Weighted clusters for the transverse-field Ising ferromagnet on the breathing pyrochlore lattice, J = (−0.8, −1), h = 5

Spins 1/2 with Pauli matrices X, Y, Z sit on the infinite breathing pyrochlore lattice. Its 3D cell has four sites (A1 to A4), and A2(0,0,1) is A2 shifted by (0,0,1) cells. Each cell's twelve bonds form two symmetry classes:
class 1, J₁ = −0.8: A1–A2, A1–A3, A1–A4, A2–A3, A2–A4, A3–A4 (making tetrahedra)
class 2, J₂ = −1: A1–A2(0,0,1), A1–A3(0,−1,0), A1–A4(−1,0,0), A2–A3(0,−1,−1), A2–A4(−1,0,−1), A3–A4(−1,1,0) (making tetrahedra)
H = Σ J ZᵢZⱼ − h Σ Xᵢ counts each bond once, with h = 5. Bound the ground-state energy per site, e.

Bounds are rounded outwards (lower ones down, upper ones up). Unless stated otherwise, gaps and percentages come from the printed numbers.

Let z₁, z₂ be the means of ⟨ZZ⟩ over each class and x that of ⟨X⟩ over the sites. Then e = −1.2 z₁ − 1.5 z₂ − 5x. A site's X term anticommutes with its half of its bonds, of norm 2.7. Their squares add, so e ≥ −√(5² + 2.7²) ≥ −5.6825.

Any state bounds e from above. These repeat a unit along the given cell vectors, perhaps with commuting or disjoint gates on top, so that interval arithmetic can evaluate them on the infinite lattice.
optimized unit | repeated by | e ≤
four unentangled spins | (1,0,0) (0,1,0) (0,0,1) | −5.0148
four spins with 12 commuting gates exp(−iθSᶻSᶻ), one a bond, in local axes | (1,0,0) (0,1,0) (0,0,1) | −5.1447
one 16-site cluster | (1,1,1) (1,−1,1) (1,−1,−1) | −5.1075
one 16-site cluster joined by three 4-site gates | (1,1,1) (1,0,2) (1,−1,−1) | −5.1478

For Anderson's cluster bound, spread one cell's total couplings, −4.8 for z₁, −6 for z₂ and −20 for x, over the matching terms in a cluster, to make an operator W. Averaged over its symmetry copies, ⟨W⟩ = 4e in the ground state, so e ≥ λ/4 for its lowest eigenvalue λ. The weights can be tuned, and other terms added with weights that cancel over equivalent places, since neither changes that average. These are six of 46 clusters tried with tuned weights, each the best trade-off of bound and simplicity in its size range, except IV, picked as a weaker contrast:
I, a class-1 triangle with two of its ten neighbours: A1, A2, A4, A1(0,0,−1), A4(−1,0,−1)
II, A1 with its six neighbours: A1, A2, A3, A4, A2(0,0,1), A3(0,−1,0), A4(−1,0,0)
III, A1 with its six neighbours and two further sites: A1, A2, A3, A4, A2(0,0,1), A3(0,−1,0), A4(−1,0,0), A3(0,0,1), A4(0,0,1)
IV, a hexagon with three of its twelve neighbours: A1, A2, A3(0,−1,−1), A1(0,−1,−1), A2(0,−1,0), A3(0,−1,0), A4, A4(0,−1,0), A4(0,−1,−1)
V, a class-2 bond with its eight neighbours: A1, A2(0,0,1), A3(0,−1,0), A4(−1,0,0), A2, A1(0,0,1), A3, A4, A3(0,0,1), A4(0,0,1)
VI, A1 with three of its six neighbours and nine further sites: A1, A2, A3, A4, A1(1,0,0), A1(0,1,0), A1(0,0,−1), A2(1,0,1), A2(0,1,1), A3(1,−1,0), A3(0,−1,−1), A4(−1,1,0), A4(−1,0,−1)

The table has certified lower bounds on e, with the number of free weights in brackets. The gap is from a row's best bound to the best trial state's energy, relative to that energy's magnitude, 5.1478.
cluster | sites | bonds by class | equal weights | tuned weights | added pair terms | added three-site terms | gap | seconds
I | 5 | 3+3 | −5.3867 | −5.2927 (4) | −5.2927 (8) | −5.2927 (12) | 2.8% | 0.1
II | 7 | 6+6 | −5.3099 | −5.2222 (4) | −5.2222 (8) | −5.2222 (18) | 1.4% | 0.3
III | 9 | 9+6 | −5.3669 | −5.2072 (13) | −5.1945 (47) | −5.1932 (229) | 0.88% | 51
IV | 9 | 9+3 | −5.4173 | −5.3206 (2) | −5.3126 (10) | −5.3125 (42) | 3.2% | 0.9
V | 10 | 12+6 | −5.3932 | −5.1976 (8) | −5.1792 (27) | −5.1780 (111) | 0.59% | 40
VI | 13 | 6+18 | −5.3801 | −5.1852 (7) | −5.1721 (30) | not run | 0.47% | 76
On VI, tuned weights close 84% of the gap from −5.3801 and added pair terms 5.6%. The 7 sites of II beat the 9 of IV by 0.0903.

Number the sites of V from 1 to 10. Each row's terms share its weight evenly.
for | terms | equal weight | mean in a ground state of that W | tuned weight
z₁ | 1–5, 2–6 | −0.8 | 0.176 | −1.7
z₁ | 1–7, 1–8, 2–9, 2–10 | −1.6 | 0.176 | −3.5
z₁ | 5–7, 5–8, 6–9, 6–10 | −1.6 | 0.147 | 0.3
z₁ | 7–8, 9–10 | −0.8 | 0.147 | 0.1
z₂ | 1–2 | −1 | 0.508 | −2.1
z₂ | 1–3, 1–4, 2–3, 2–4 | −4 | 0.501 | −3.8
z₂ | 3–4 | −1 | 0.495 | −0.1
x | 1, 2 | −4 | 0.758 | −15.7
x | 3, 4 | −4 | 0.779 | −2.9
x | 5, 6 | −4 | 0.970 | −0.5
x | 7, 8, 9, 10 | −8 | 0.970 | −0.9
Equal weights let x be 0.758 on site 1 but 0.970 on the equivalent site 7. Tuning gives these two terms the weights −7.9 and −0.23, and both means become 0.931 in a mixture of the tuned W's lowest states. With these rounded weights, interval Cholesky factorization proves W ≥ −20.7922, so e ≥ −5.1981. The table's −5.1976 comes from a separate certificate, with the weights tuned to seven decimals.

That optimum still tells apart operators that the lattice makes equivalent. Added terms equalize the sets (a), (b) and (c) in turn, each the best of up to four tried, using five of the 19 further free weights.
set | added terms | mean just before its turn | weight
(a) | Y₁Y₉, Y₁Y₁₀, Y₂Y₇, Y₂Y₈ | −0.014 | 1.9
(a) | Y₃Y₅, Y₄Y₅, Y₃Y₆, Y₄Y₆ | −0.060 | −1.1
(a) | Y₃Y₈, Y₃Y₁₀, Y₄Y₇, Y₄Y₉ | −0.060 | −0.8
(b) | Z₁Z₆, Z₂Z₅ | 0.132 | −1.1
(b) | Z₃Z₇, Z₃Z₉, Z₄Z₈, Z₄Z₁₀ | 0.200 | 1.1
(c) | Y₁Y₂ | −0.102 | 3.9
(c) | Y₁Y₃, Y₁Y₄, Y₂Y₃, Y₂Y₄ | −0.105 | −4.2
(c) | Y₃Y₄ | −0.099 | 0.3
The eleven earlier weights are now −1.7, −3.4, 0.2, 0.1, 2.8, −9.8, 1, −15.6, −2.6, −1.4, −0.4. With this rounding, W ≥ −20.7404, so e ≥ −5.1851, a gain of 0.013. With unrounded weights, the three steps bring 35%, 51% and 14% of the gain. The table's −5.1792 comes from a separate certificate, with all 27 free weights tuned to seven decimals.

The best lower bound is the table's entry for VI with added pair terms, whose certificate isn't printed. So −5.1721 ≤ e ≤ −5.1478, which is 0.1330 to 0.1573 below the unentangled state's −5.0148. Quantum Monte Carlo on 864 sites at temperature 1/10 gives an uncertified −5.1516 ± 0.0013.
uncertified mean | optimum of cluster VI | best trial state | difference × coefficient in e
z₁ | 0.1578 | 0.1001 | 0.0692
z₂ | 0.1825 | 0.1346 | 0.0719
x | 0.9417 | 0.9652 | −0.1175
The last column adds up to 0.0236, which differs from cluster VI's gap of 0.0243 as its optimum's means are only approximate.

Retuning cluster V, without added terms, at other values of h gives these bounds, beside its uncertified means:
h | e ≥ | z₁ | z₂ | x
2 | −3.0750 | 0.86 | 0.86 | 0.38
3 | −3.5673 | 0.64 | 0.64 | 0.61
4 | −4.3042 | 0.35 | 0.35 | 0.84
6 | −6.1468 | 0.13 | 0.14 | 0.96
7 | −7.1172 | 0.10 | 0.11 | 0.98
9 | −9.0840 | 0.07 | 0.07 | 0.99
Used as a trial state at another h, the original ground state has energy e + (−x)(h − 5), which can't be below that row's bound. Since e ≤ −5.1478, h = 9 gives x ≤ (−9.0840 + 5.1478)/(−4) ≤ 0.985 and h = 4 gives x ≥ (−4.3042 + 5.1478)/1 ≥ 0.843.